Stability against breakup of charges (+2, −1, −1, −1) of masses (1, 1, 1, 1) in a plane

Four point charges move in a continuous plane, with H = Σ pᵢ²/2mᵢ + Σᵢ<ⱼ qᵢqⱼ/rᵢⱼ and ħ = 1. Particles 1 to 4 have charges +2, −1, −1, −1 and masses 1, 1, 1, 1. E is the bottom of the spectrum, at zero total momentum. No exclusion principle is imposed, as if identical particles were bosons or all had different internal states. Labels such as 12 name groups of particles. Is there a bound state, and by how much?

All bounds are rounded outwards (lower ones down, upper ones up), with T and the required −V rounded up. Percentages come from the printed numbers and, except the first trial function's, are rounded down.

By the HVZ theorem the continuum starts at the lowest breakup into two fragments. A trial energy proves binding only against lower bounds on those. A fragment with no attraction counts as 0, and a pair with attraction −g/r and ν = 1/mᵢ + 1/mⱼ has −2g²/ν. Triples are bounded below by a verified local energy (Barta) or by their pairs. Upper bounds come from Gaussians or from their own breakups. Rounded outwards:
12, 13, 14: g = 2, ν = 2, energy −4
123, 124, 134: [−6.0567, −6.0335], at least 50% below its pair 12

The breakups, up to symmetry, are:
fragments | their charges | energy
123 + 4 | 0, −1 | [−6.0567, −6.0335]
12 + 34 | +1, −2 | −4
234 + 1 | −3, +2 | 0
The lowest is 123 + 4.

A first trial function is exp(−Σ aᵢⱼrᵢⱼ²), with a₁₂ = a₁₃ = a₁₄ = 0.66 and the rest zero. Its kinetic energy is Σaν ≈ (3 × 0.66 × 2) ≈ 3.96. Each ⟨1/r⟩ is √(2π/Ω), where Ω is the pair's resistance in a network of conductances aᵢⱼ: Ω₁₂ = Ω₁₃ = Ω₁₄ = 1.515, Ω₂₃ = Ω₂₄ = Ω₃₄ = 3.030. The potential energy is −6 × 2.036 + 3 × 1.440 ≈ −7.90. The total, about −3.94, is 35% short of −6.0567.

Sums of such Gaussians, symmetrized and with every aᵢⱼ locally optimized as a random search adds terms, under a growing cap on their widths, give in ball arithmetic the upper bounds U. Margins are relative, and rounded down.
Gaussians | U | margin below −6.0567 | below −6.0335 (no proof) | seconds
1 | −5.40 | −10.9% | −10.5% | 0.02
3 | −6.35 | 4.84% | 5.24% | 0.05
8 | −6.51 | 7.48% | 7.89% | 0.2
20 | −6.5383 | 7.95% | 8.36% | 0.8
60 | −6.5427 | 8.02% | 8.43% | 2.1
200 | −6.5429 | 8.02% | 8.44% | 8.0

U first passes −6.0567 with three Gaussians. The system is bound, by at least 0.486. A separate splitting of H into triples gives E ≥ −7.015, so the binding energy is at most 0.982.

In the last trial state (⟨1/r⟩ is rounded so as to raise the energy, and ⟨r⟩ is uncertified):
pairs | qᵢqⱼ | ⟨1/r⟩ | ⟨r⟩ | ⟨r⟩ of the pair alone
12, 13, 14 | −2 | 2.9086 | 0.793 | 0.500
23, 24, 34 | +1 | 1.4553 | 1.17 | –
Its potential energy is thus V ≤ −13.085, and its kinetic energy is found to be T ≤ 3.0584/m₁ + 1.1616/m₂ + 1.1616/m₃ + 1.1616/m₄. For other masses the same state, best dilated, gives E ≤ −V²/(4T). That proves binding if it's below each breakup whose fragments don't have opposite charges, since a 1/r tail binds any that do. For a fragment of three or more, lighter particles keep the lower bound, and ones f times as heavy at worst multiply it by f. For example:
change | T | E ≤ | those breakups ≥ | verdict
m₁ × 0.5 | 9.6016 | −4.458 | −6.057 (123 + 4) | undecided
m₁ × 0.9 | 6.8831 | −6.218 | −6.057 (123 + 4) | bound
m₁ × 1.1 | 6.2652 | −6.832 | −6.663 (123 + 4) | bound
m₁ × 2 | 5.0140 | −8.536 | −12.114 (123 + 4) | undecided
m₂ × 0.5 | 7.7048 | −5.555 | −6.057 (123 + 4) | undecided
m₂ × 0.9 | 6.6723 | −6.415 | −6.057 (123 + 4) | bound
m₂ × 1.1 | 6.4376 | −6.649 | −6.663 (123 + 4) | undecided
m₂ × 2 | 5.9624 | −7.179 | −12.114 (123 + 4) | undecided
m₂, m₃ and m₄ × 0.5 | 10.028 | −4.268 | −6.057 (123 + 4) | undecided
m₂, m₃ and m₄ × 0.9 | 6.9304 | −6.176 | −6.057 (123 + 4) | bound
m₂, m₃ and m₄ × 1.1 | 6.2264 | −6.874 | −6.663 (123 + 4) | bound
m₂, m₃ and m₄ × 2 | 4.8008 | −8.916 | −12.114 (123 + 4) | undecided
At the original masses it's enough that −V ≥ 12.591 > √(4 × 6.5432 × 6.0567). The repulsions add up to at most 4.366 and can only raise thresholds, so they could all be 11% stronger.